Weighted clusters for a Kitaev-type model in a field on the square-hexagon-dodecagon lattice, K = (1, 1, 1), h = 0.4

Spins 1/2 with Pauli matrices σ = (X, Y, Z) sit on the infinite square-hexagon-dodecagon lattice (4.6.12). Its 2D cell has twelve sites (A1 to A12), and A11(−1,0) is A11 shifted by (−1,0) cells. Each cell's 18 bonds form three symmetry classes:
class 1, K₁ = 1: x-bonds A1–A2, A3–A5, A6–A7; y-bonds A4–A9, A8–A12, A10–A11 (making dimers)
class 2, K₂ = 1: z-bonds A1–A12, A2–A8, A3–A4, A5–A9, A6–A11, A7–A10 (making dimers)
class 3, K₃ = 1: x-bonds A4–A11(−1,0), A8–A9(0,1), A10–A12(1,−1); y-bonds A1–A3, A2–A6, A5–A7 (making dimers)
H = Σ K σᵞᵢσᵞⱼ − h Σ (Xᵢ + Yᵢ + Zᵢ) counts each bond once, with h = 0.4. Here γ is the bond's own axis. Bound the ground-state energy per site, e.

Bounds are rounded outwards (lower ones down, upper ones up), and the levels in the term-by-term sum down. Gaps and percentages come from the printed numbers.

Let k₁, k₂, k₃ be the means of ⟨σᵞσᵞ⟩ over each class and m that of ⟨X + Y + Z⟩ over the sites. Then e = 0.5 k₁ + 0.5 k₂ + 0.5 k₃ − 0.4 m. A symmetry that permutes the bonds' axes permutes X, Y and Z with them, by a rotation that includes time reversal if the permutation is odd. One bond is diagonal in Bell states, with levels −1, −1, 1, 1. X + Y + Z is ±√3. Term by term, e ≥ −(3/2) × 1 − 0.6929 = −2.1929.

Any state bounds e from above. These repeat a unit along the given cell vectors, perhaps with commuting or disjoint gates on top, so that interval arithmetic can evaluate them on the infinite lattice.
optimized unit | repeated by | e ≤
twelve unentangled spins | (1,0) (0,1) | −0.62 + 10⁻⁶
twelve spins with 18 commuting gates exp(−iθSᶻSᶻ), one a bond, in local axes | (1,0) (0,1) | −0.7924
one 12-site cluster | (1,0) (0,1) | −0.8433
one 12-site cluster joined by two 4-site gates | (1,0) (0,1) | −0.8555

For Anderson's cluster bound, spread one cell's total couplings, 6 for k₁, 6 for k₂, 6 for k₃ and −4.8 for m, over the matching terms in a cluster, to make an operator W. Averaged over its symmetry copies, ⟨W⟩ = 12e in the ground state, so e ≥ λ/12 for its lowest eigenvalue λ. The weights can be tuned, and other terms added with weights that cancel over equivalent places, since neither changes that average. These are four of 28 clusters tried with tuned weights, each the best trade-off of bound and simplicity in its size range, except III, picked as a weaker contrast:
I, a class-2 bond with its four neighbours: A1, A12, A2, A8, A3, A10(−1,1)
II, a square with its four neighbours: A1, A2, A8, A12, A3, A6, A9(0,1), A10(−1,1)
III, a class-1 bond with its four neighbours and two further sites: A1, A2, A8, A12, A3, A6, A4, A11
IV, a class-1 bond with two of its four neighbours and six further sites: A1, A2, A3, A6, A5, A7, A4, A11, A9, A10

The table has certified lower bounds on e, with the number of free weights in brackets. The gap is from a row's best bound to the best trial state's energy, relative to that energy's magnitude, 0.8555.
cluster | sites | bonds by class | equal weights | tuned weights | added one- and two-site terms | added three-site terms | gap | seconds
I | 6 | 2+2+2 | −1.0948 | −1.0636 (3) | −0.9378 (23) | −0.9339 (50) | 9.2% | 1
II | 8 | 2+2+4 | −1.1189 | −1.0357 (1) | −0.9304 (7) | none free | 8.8% | 0.5
III | 8 | 2+4+2 | −1.1346 | −1.0545 (5) | −0.9344 (48) | not run | 9.2% | 2
IV | 10 | 5+4+3 | −1.0144 | −0.9878 (8) | not run | not run | 15% | 2
On II, tuned weights close 32% of the gap from −1.1189, added one- and two-site terms 40% and added three-site terms none.

Number the sites of IV from 1 to 10. Each row's terms share its weight evenly.
for | terms | equal weight | mean in a ground state of that W | tuned weight
k₁ | 1–2 | 1.2 | −0.385 | 0.91
k₁ | 3–5, 4–6 | 2.4 | −0.327 | 3.58
k₁ | 7–9, 8–10 | 2.4 | −0.519 | 1.51
k₂ | 3–7, 4–8 | 3 | −0.510 | 2.61
k₂ | 5–9, 6–10 | 3 | −0.522 | 3.39
k₃ | 1–3, 2–4 | 4 | −0.687 | 3.08
k₃ | 5–6 | 2 | −0.634 | 2.92
m | 1, 2 | −0.96 | 0.636 | −0.8
m | 3, 4 | −0.96 | 0.142 | −1.05
m | 5, 6 | −0.96 | 0.195 | −1.27
m | 7, 8 | −0.96 | 0.844 | −0.78
m | 9, 10 | −0.96 | 0.861 | −0.9
Equal weights let m be 0.142 on site 3 but 0.861 on the equivalent site 9. Tuning gives these two terms the weights −0.53 and −0.45, and both means become 0.610 in a mixture of the tuned W's lowest states. With these rounded weights, interval Cholesky factorization proves W ≥ −11.8553, so e ≥ −0.9880. The table's −0.9878 comes from a separate certificate, with the weights tuned to seven decimals.

The best lower bound is the table's entry for II with added one- and two-site terms, whose certificate isn't printed. So −0.9304 ≤ e ≤ −0.8555, which is 0.2355 to 0.3104 below the unentangled state's −0.62. Diagonalizing 12 sites with periods (1,0) (0,1) gives an uncertified −0.8758.
uncertified mean | optimum of cluster II | best trial state | difference × coefficient in e
k₁ | −0.5524 | −0.5885 | −0.0181
k₂ | −0.5131 | −0.5019 | 0.0056
k₃ | −0.5369 | −0.3544 | 0.0913
m | 0.3230 | 0.3330 | −0.0040
The last column adds up to 0.0748, which differs from cluster II's gap of 0.0749 owing to rounding.

Retuning cluster II, without added terms, at other values of h gives these bounds, beside its uncertified means:
h | e ≥ | k₁ | k₂ | k₃ | m
0 | −0.8661 | −0.58 | −0.58 | −0.58 | 0.00
0.2 | −0.9206 | −0.57 | −0.57 | −0.52 | 0.46
0.6 | −1.1928 | −0.47 | −0.44 | −0.41 | 0.89
0.8 | −1.3894 | −0.38 | −0.36 | −0.32 | 1.08
1.2 | −1.8856 | −0.17 | −0.17 | −0.12 | 1.38
Used as a trial state at another h, the original ground state has energy e + (−m)(h − 0.4), which can't be below that row's bound. Since e ≤ −0.8555, h = 1.2 gives m ≤ (−1.8856 + 0.8555)/(−0.8) ≤ 1.288 and h = 0 gives m ≥ (−0.8661 + 0.8555)/0.4 ≥ −0.027.